The best order of 7 unequal ions on a ring

7 classical particles move on a circle of radius 1: 2 of kind A (charge q = 2), 2 of kind B (charge q = 3), 2 of kind C (charge q = 4) and 1 of kind D (charge q = 6). A pair at chord distance r adds qq′/r. Find the order in the ground state, and enclose its energy E₀.

Bounds, including the cost of other orders, are rounded outwards (lower ones down, upper ones up), and the closest rival's energy down and its slack up. Percentages come from the printed bounds.

Clusters first. Each pair is best off diametrically opposite, which gives AA 1 × 2, AB 4 × 3, AC 4 × 4, AD 2 × 6, BB 1 × 4.5, BC 4 × 6, BD 2 × 9, CC 1 × 8, CD 2 × 12. So E₀ ≥ 120.5. The sum of a triple's three such pair energies has the minimum (certified as below) AAB 9.206 (×2), AAC 11.437 (×2), AAD 15.816 (×1), ABB 12.079 (×2), ABC 14.893 (×8), ABD 20.409 (×4), ACC 18.276 (×2), ACD 24.912 (×4), BBC 19.019 (×2), BBD 25.733 (×1), BCC 23.051 (×2), BCD 30.938 (×4), CCD 36.823 (×1). Each pair lies in 5 triples, and dividing the total by 5 gives E₀ ≥ 137.73. The 35 clusters of 4, divided by 10, give 151.34. The 21 clusters of 5, divided by 10, give 162.70.

In a fixed cyclic order a pair's angle θ stays between 0 and 2π, and with r = 2 sin(θ/2) its energy has a second derivative of at least (1/8)qq′. Under shifts δ with Σqδ = 0, the pairs' Taylor terms ½ × (1/8)qq′(δ − δ′)² add up to (3/2)Σqδ², as Σq = 24. So trial angles with net torques G (per radian) bound their whole order by E ≥ E_trial − Σ (1/6)G²/q. Take ACBBCAD at 0, 47.5, 100.4, 148.2, 201.1, 248.6, 304.3 degrees. For each later particle, a row gives the distance, the pair energy and the torque on that particle, each calculated from the angles.
A₁ | 0.805, 9.9318, 11.286 | 1.537, 3.90481, 1.627 | 1.923, 3.11934, 0.444 | 1.966, 4.06878, −0.379 | 1.652, 2.42102, −0.826 | 0.934, 12.84361, −12.154
C₂ | 0.891, 13.47053, 13.538 | 1.54, 7.79265, 3.229 | 1.947, 8.2171, 0.964 | 1.966, 4.06878, −0.379 | 1.567, 15.31211, −6.068
B₃ | 0.81, 11.10723, 12.532 | 1.54, 7.79265, 3.229 | 1.923, 3.11934, 0.444 | 1.957, 9.19936, −0.973
B₄ | 0.891, 13.47053, 13.538 | 1.537, 3.90481, 1.627 | 1.957, 9.19936, 0.973
C₅ | 0.805, 9.9318, 11.286 | 1.567, 15.31211, 6.068
A₆ | 0.934, 12.84361, 12.154
particle | G | slack
A₁ | 0.002 | 3.33×10⁻⁷
C₂ | 0.002 | 1.67×10⁻⁷
B₃ | −0.067 | 0.000249
B₄ | 0.067 | 0.000249
C₅ | −0.002 | 1.67×10⁻⁷
A₆ | −0.002 | 3.33×10⁻⁷
D₇ | 0 | 0
The rows' pair energies sum to 36.28936 + 48.86117 + 31.21858 + 26.5747 + 25.24391 + 12.84361. The minimum for ACBBCAD is therefore in [181.03083, 181.03134].

trial for ACBBCAD | lower | upper | gap/E₀
equal spacing | 176.9 | 181.5 | 2.5%
equilibrium rounded to 5° | 179.4 | 181.3 | 1.0%
equilibrium rounded to 1° | 180.977 | 181.037 | 0.033%
equilibrium rounded to 0.1° | 181.03083 | 181.03134 | 0.00028%
Measured from the final upper bound, the cluster bounds leave 33%, 24%, 16% and 10%.

The closest rival, ABCBCAD, taken at 0, 42.5, 95.3, 148.4, 201.5, 249.1, 304.7, has the torques 0.011, −0.069, 0.02, −0.01, 0.062, −0.071, 0.057, so it can't go below its energy less its slack, 181.0421 − 0.0010 = 181.0411. Certifying all 48 orders (up to rotation and reflection) at their equilibria, in interval arithmetic, took 0.05 s. The table has the lowest 14 and the highest two.
rank | order | spacings, each to the nearest degree | E, at least
1 | ACBBCAD | 47, 53, 48, 53, 47, 56, 56 | 181.03129
2 | ABCBCAD | 42, 53, 53, 53, 48, 56, 55 | 181.0421
3 | ABBCCAD | 42, 48, 53, 59, 48, 56, 55 | 181.0780
4 | ABCCBAD | 42, 53, 59, 53, 42, 55, 55 | 181.0817
5 | ACACBBD | 47, 47, 47, 53, 48, 62, 56 | 181.0820
6 | ABDACBC | 42, 62, 56, 48, 53, 53, 47 | 181.1016
7 | ABCACBD | 42, 53, 47, 47, 54, 63, 55 | 181.1060
8 | ABCADBC | 42, 53, 47, 56, 63, 53, 46 | 181.1288
9 | ABCBDAC | 42, 53, 54, 63, 56, 47, 46 | 181.1311
10 | ABCCABD | 42, 53, 58, 47, 42, 62, 55 | 181.136
11 | ABBDACC | 42, 48, 62, 56, 48, 58, 46 | 181.146
12 | AACBCBD | 37, 46, 53, 53, 54, 62, 55 | 181.159
13 | AACCBBD | 37, 46, 58, 53, 48, 62, 55 | 181.168
14 | ABCCADB | 42, 53, 58, 48, 56, 62, 42 | 181.168
47 | AABBCDC | 36, 41, 47, 53, 68, 68, 46 | 181.505
48 | AABCDCB | 35, 41, 53, 68, 68, 53, 41 | 181.561
The first equilibrium's energy is at most 181.03130. So 181.03129 ≤ E₀ ≤ 181.03130, and the ground state is ACBBCAD. Any inequivalent order costs at least 0.010 more, about 0.0055% of E₀.